Anisotropic chiral Rabi model with a Stark term and a Kerr term: sixth level of a sector

A doublet (σz = ±1, σ₊ = σ₋† = |↑⟩⟨↓|) couples to untruncated oscillators a and b. In units of a's quantum,
H = a†a + 0.75b†b − 0.1σz a†a + 0.25a†²a² + 1.5(aσ₊ + a†σ₋) + 0.8(b†σ₊ + bσ₋).
Enclose the sixth-lowest eigenvalue E among the states that H connects to |0,0,↓⟩ (no quanta in a, none in b).

Bounds are rounded outwards (lower ones down, upper ones up). Gaps come from the printed numbers.

aσ₊ annihilates |0,0,↓⟩, and b†σ₊ and a†σ₋ alternately generate |0,0,↓⟩, |0,1,↑⟩, |1,1,↓⟩, |1,2,↑⟩, |2,2,↓⟩, …. In this chain d(n) = ⟨n|H|n⟩ and β(n) = ⟨n−1|H|n⟩², counting sites from 0.
|j,j,↓⟩: d(2j) = j + 0.75j + 0.1j + 0.25j(j−1) = 0.25j² + 1.6j, β(2j) = 2.25j.
|j,j+1,↑⟩: d(2j+1) = j + 0.75(j+1) − 0.1j + 0.25j(j−1) = 0.25j² + 1.4j + 0.75, β(2j+1) = 0.64(j+1).
Thus d = 0, 0.75, 1.85, 2.4, 4.2, 4.55, 7.05, 7.2, … and β = 0, 0.64, 2.25, 1.28, 4.5, 1.92, 6.75, 2.56, ….

For any weight q > 0, a link can lower the energy by at most qψ(n)² + (β/q)ψ(n−1)², by a completed square. So H ≥ diag R, with R(n) = d(n) − q(n) − β(n+1)/q(n+1) and q(0) = 0. For the tail, q(2j) = j and q(2j+1) = 0.625(j+1) give
R(2j) = 0.25j² + 1.6j − j − 1.024 = 0.25j² + 0.6j − 1.024,
R(2j+1) = 0.25j² + 1.4j + 0.75 − 0.625(j+1) − 2.25 = 0.25j² + 0.775j − 2.125.
Beyond site 12, R(n) ≥ R(13) = 11.525 ≥ x = 4.899, so there the pivots of H − x, eliminated inwards by p(n) = d(n) − x − β(n+1)/p(n+1), are at least q(n). From q(13) = 4.375, rounding down:
p(12): 13.701 − 4.48/4.375 → 12.677
p(11): 9.101 − 13.5/12.677 → 8.036
p(10): 9.351 − 3.84/8.036 → 8.873
p(9): 5.451 − 11.25/8.873 → 4.183
p(8): 5.501 − 3.2/4.183 → 4.735
p(7): 2.301 − 9/4.735 → 0.4
p(6): 2.151 − 2.56/0.4 → −4.249
p(5): −0.349 + 6.75/4.249 → 1.239
p(4): −0.699 − 1.92/1.239 → −2.249
p(3): −2.499 + 4.5/2.249 → −0.499
p(2): −3.049 + 1.28/0.499 → −0.484
p(1): −4.149 + 2.25/0.484 → 0.499
p(0): −4.899 − 0.64/0.499 → −6.182
With five negative pivots, Sylvester's law of inertia allows at most five levels below x, so E ≥ 4.899.

Cutting the chain after site 12 can only raise each level (Ritz). At x = 4.901, rounding up:
p(12): 13.699 → 13.699
p(11): 9.099 − 13.5/13.699 → 8.114
p(10): 9.349 − 3.84/8.114 → 8.876
p(9): 5.449 − 11.25/8.876 → 4.182
p(8): 5.499 − 3.2/4.182 → 4.734
p(7): 2.299 − 9/4.734 → 0.398
p(6): 2.149 − 2.56/0.398 → −4.283
p(5): −0.351 + 6.75/4.283 → 1.225
p(4): −0.701 − 1.92/1.225 → −2.268
p(3): −2.501 + 4.5/2.268 → −0.516
p(2): −3.051 + 1.28/0.516 → −0.57
p(1): −4.151 + 2.25/0.57 → −0.203
p(0): −4.901 + 0.64/0.203 → −1.748
Six are negative, so E < 4.901.

Likewise, with more digits and enough sites to converge, for levels 1 to 7:
level | uncoupled | lower | upper
1 | 0 | −0.9353 | −0.9352
2 | 0.75 | 0.1325 | 0.1326
3 | 1.85 | 0.9349 | 0.9350
4 | 2.4 | 2.4401 | 2.4402
5 | 4.2 | 3.2889 | 3.2890
6 | 4.55 | 4.9006 | 4.9007
7 | 7.05 | 6.0360 | 6.0361
Levels 2 and 3 stay at least 0.802 apart.

Levels 5 to 7 have the mean spacing D ≈ 1.37. Each row is a separate certificate, whose pivots keep more digits than the worked ones.
last site kept | lower (pivots) | upper (chain cut there) | gap/D | time
5 | 2.45 (tail) | 6.43 | 2.9 | 3 ms
6 | 2.45 (tail) | 5.90 | 2.5 | 3 ms
8 | 4.84 | 5.05 | 0.15 | 4 ms
10 | 4.8975 | 4.9030 | 0.0040 | 4 ms
12 | 4.900595 | 4.900620 | 1.8e-5 | 5 ms
14 | 4.900611865 | 4.900611899 | 2.5e-8 | 4 ms
(tail): set by the least R further out.

The uncertified eigenvector's largest weights are 49.2% on |3,4,↑⟩, 19.7% on |4,4,↓⟩ and 8.3% on |2,3,↑⟩, with ⟨a†a⟩ ≈ 2.91, ⟨b†b⟩ ≈ 3.60 and ⟨σz⟩ ≈ 0.374.